A Peierls distortion of the attractive Hubbard model on the orthogonal-dimer chain at n = 1

Spin-½ electrons move on an infinite one-dimensional lattice with sites A, B, C, D, E, F, G and L in each cell. Each cell's bonds, with the far end's cell offset in brackets, are of three types:
  α (sides): A–B, A–C, B–D, C–D, E–F, E–G, F–L, G–L, with t = 1
  β (dimers): B–C, F–G, with t = 0.7
  γ (dimers): D–E, L–A(1), with t = 0.7
Each site has three bonds.

  H = −Σ_bonds t T_ij + Σ_sites U d_i,

with T_ij = Σ_σ (c†_iσ c_jσ + h.c.), n_i = n_i↑ + n_i↓ and d_i = n_i↑ n_i↓. Here U = −2. There is n = 1 electron per site, and e is the ground-state energy per site. A static distortion multiplies t by 1 + u on A–B, A–C, F–L and G–L, and by 1 − u on B–D, C–D, E–F and E–G, at an elastic cost Ku² per site, with |u| ≤ 1. For which K does the minimum of Φ = e(u) + Ku² provably lie at u ≠ 0, and where?

Bounds on e, Φ and |u| are rounded outwards (lower ones down, upper ones up), and the limits on K down. Gaps come from the printed numbers.

Lower bounds come from Anderson's argument. In a symmetry-averaged state equivalent terms have equal means, so one cell of H − μ Σ n_i has the same mean as any cluster operator h with the same total coefficient for each type of term. That mean is at least the lowest level of h over all particle numbers, or the sum of these if several clusters share h. The equivalent sites are A ~ D ~ E ~ L and B ~ C ~ F ~ G. At u ≠ 0 only the symmetries that keep the distortion count, so some types split. The coefficients are optimized on the sites A0 B0 C0 D0 E0 (I) and E0 F0 G0 L0 A1 (II), and then on D0 E0 F0 G0 L0 A1 B1 C1, there with T_ij and S_i·S_j allowed on further pairs (S_i the spin at i), in 5 s a point. Sites are named by position, so B1 is site B of cell 1. Upper bounds are from matrix-product states of bond dimension up to 56. The gap between the two is given relative to the energy 0.8750 that the undistorted trial state gains over uncorrelated sites, filled at random so as to minimize just the on-site terms. At u = 0 these have energy −1.0000.

At u = 0, with sites numbered from 1 as listed, the coefficients on five sites, at μ = −0.46, round to
  h on I = −1.46(T_12 + T_13)/2 − 2.29(T_24 + T_34)/2 − 0.66 T_23 − 0.66 T_45 − 0.56 d_1 − 3.39 d_4 + 0.2 d_5 − 3.75(d_2 + d_3)/2 + 0.03 n_1 + 1.13 n_4 − 0.29 n_5 + 0.86(n_2 + n_3)/2.
  h on II = −1.66(T_12 + T_13)/2 − 2.59(T_24 + T_34)/2 − 0.74 T_23 − 0.74 T_45 − 0.63 d_1 − 3.85 d_4 + 0.23 d_5 − 4.25(d_2 + d_3)/2 + 0.03 n_1 + 1.27 n_4 − 0.33 n_5 + 0.98(n_2 + n_3)/2.
With 0, 1, 2, … electrons the lowest levels are about 0.00, −1.80, −4.30, −4.84, −5.467, −5.462, −5.458, −5.38, −5.39, −4.47, −4.04 on I; 0.00, −2.04, −4.87, −5.48, −6.193, −6.194, −6.188, −6.11, −6.11, −5.08, −4.60 on II. The proved minima give e ≥ [−5.4671 − 6.1945 − 0.46 × 8]/8 = −1.9177. A separate certificate, not shown, has less rounded coefficients, and its own minima over all particle numbers give −1.9165.

At u = 0.5, the coefficients on five sites, at μ = −0.45, round to
  h on I = −0.98(T_12 + T_13)/2 − 0.75(T_24 + T_34)/2 − 0.23 T_23 − 0.7 T_45 − 0.43 d_1 − 1.46(d_2 + d_3)/2 − 2.79 d_4 + 0.3 d_5 + 0.14 n_1 + 0.4(n_2 + n_3)/2 + 0.84 n_4 − 0.57 n_5.
  h on II = −5.02(T_24 + T_34)/2 − 1.25(T_12 + T_13)/2 − 1.17 T_23 − 0.7 T_45 − 3.62 d_4 + 0.05 d_5 − 6.54(d_2 + d_3)/2 − 1.51 d_1 + 0.76 n_4 + 1.4(n_2 + n_3)/2 + 0.63 n_1.
The levels are about 0.00, −0.96, −2.23, −2.88, −3.606, −3.608, −3.608, −3.55, −3.55, −3.04, −2.76 on I; 0.00, −3.62, −8.57, −8.68, −8.977, −8.974, −8.971, −8.86, −8.88, −6.87, −6.04 on II. The proved minima give e ≥ [−3.6085 − 8.9771 − 0.45 × 8]/8 = −2.0232. A separate certificate with less rounded coefficients gives −2.0228.

The table's other lower bounds, including all those on 8 sites, come from separate certificates that are not shown. Unless stated otherwise, what follows uses the better lower bound in each row.
u | lower bound, 5 sites | lower bound, 8 sites | upper bound | gap
0 | −1.9165 | −1.8958 | −1.8750 | 2.4%
0.1 | −1.9205 | −1.9012 | – | –
0.2 | −1.9327 | −1.9150 | −1.8983 | 1.9%
0.3 | −1.9537 | −1.9387 | −1.9265 | 1.4%
0.4 | −1.9837 | −1.9721 | −1.9642 | 0.90%
0.5 | −2.0228 | −2.0143 | −2.0096 | 0.54%
0.6 | −2.0698 | −2.0639 | −2.0613 | 0.30%
0.8 | −2.1816 | −2.1795 | −2.1788 | 0.080%
1 | −2.3116 | −2.3110 | – | –

The lattice distorts if some trial state has Φ below the lower bound at u = 0:
  u = 0.2: (−1.8958 + 1.8983)/0.2² proves it for K < 0.062
  u = 0.3: (−1.8958 + 1.9265)/0.3² proves it for K < 0.341
  u = 0.4: (−1.8958 + 1.9642)/0.4² proves it for K < 0.427
  u = 0.5: (−1.8958 + 2.0096)/0.5² proves it for K < 0.455
  u = 0.6: (−1.8958 + 2.0613)/0.6² proves it for K < 0.459
  u = 0.8: (−1.8958 + 2.1788)/0.8² proves it for K < 0.442
So u ≠ 0 for every K < 0.459. The bound from five sites would reach K < 0.409. If the trial energy at u = 0 were exact, the limit would be 0.582.

A symmetry reverses u, and e is concave in u since H is linear in it. So between grid points e lies above the chords of the lower bounds. At K = 0.37 the best trial state has Φ ≤ −2.1788 + 0.37 × 0.8² ≤ −1.9420.
range of u | slope of the chord | Φ is at least | verdict
0 to 0.1 | −0.054 | −1.8978 | excluded
0.1 to 0.2 | −0.138 | −1.9003 | excluded
0.2 to 0.3 | −0.237 | −1.9054 | excluded
0.3 to 0.4 | −0.334 | −1.9129 | excluded
0.4 to 0.5 | −0.422 | −1.9218 | excluded
0.5 to 0.6 | −0.496 | −1.9307 | excluded
0.6 to 0.8 | −0.578 | −1.9429 | possible
0.8 to 1 | −0.6575 | −1.9456 | possible
Solving for the crossings, and rounding outwards, leaves 0.73 ≤ |u| ≤ 0.99.

At K = 0.25, u = 0.8 gives Φ ≤ −2.0188, which leaves 0.79 ≤ |u| ≤ 1. At K = 0.7, u = 0 gives Φ ≤ −1.8750, which leaves |u| ≤ 0.31. At K = 2, u = 0 gives Φ ≤ −1.8750, which leaves |u| ≤ 0.13.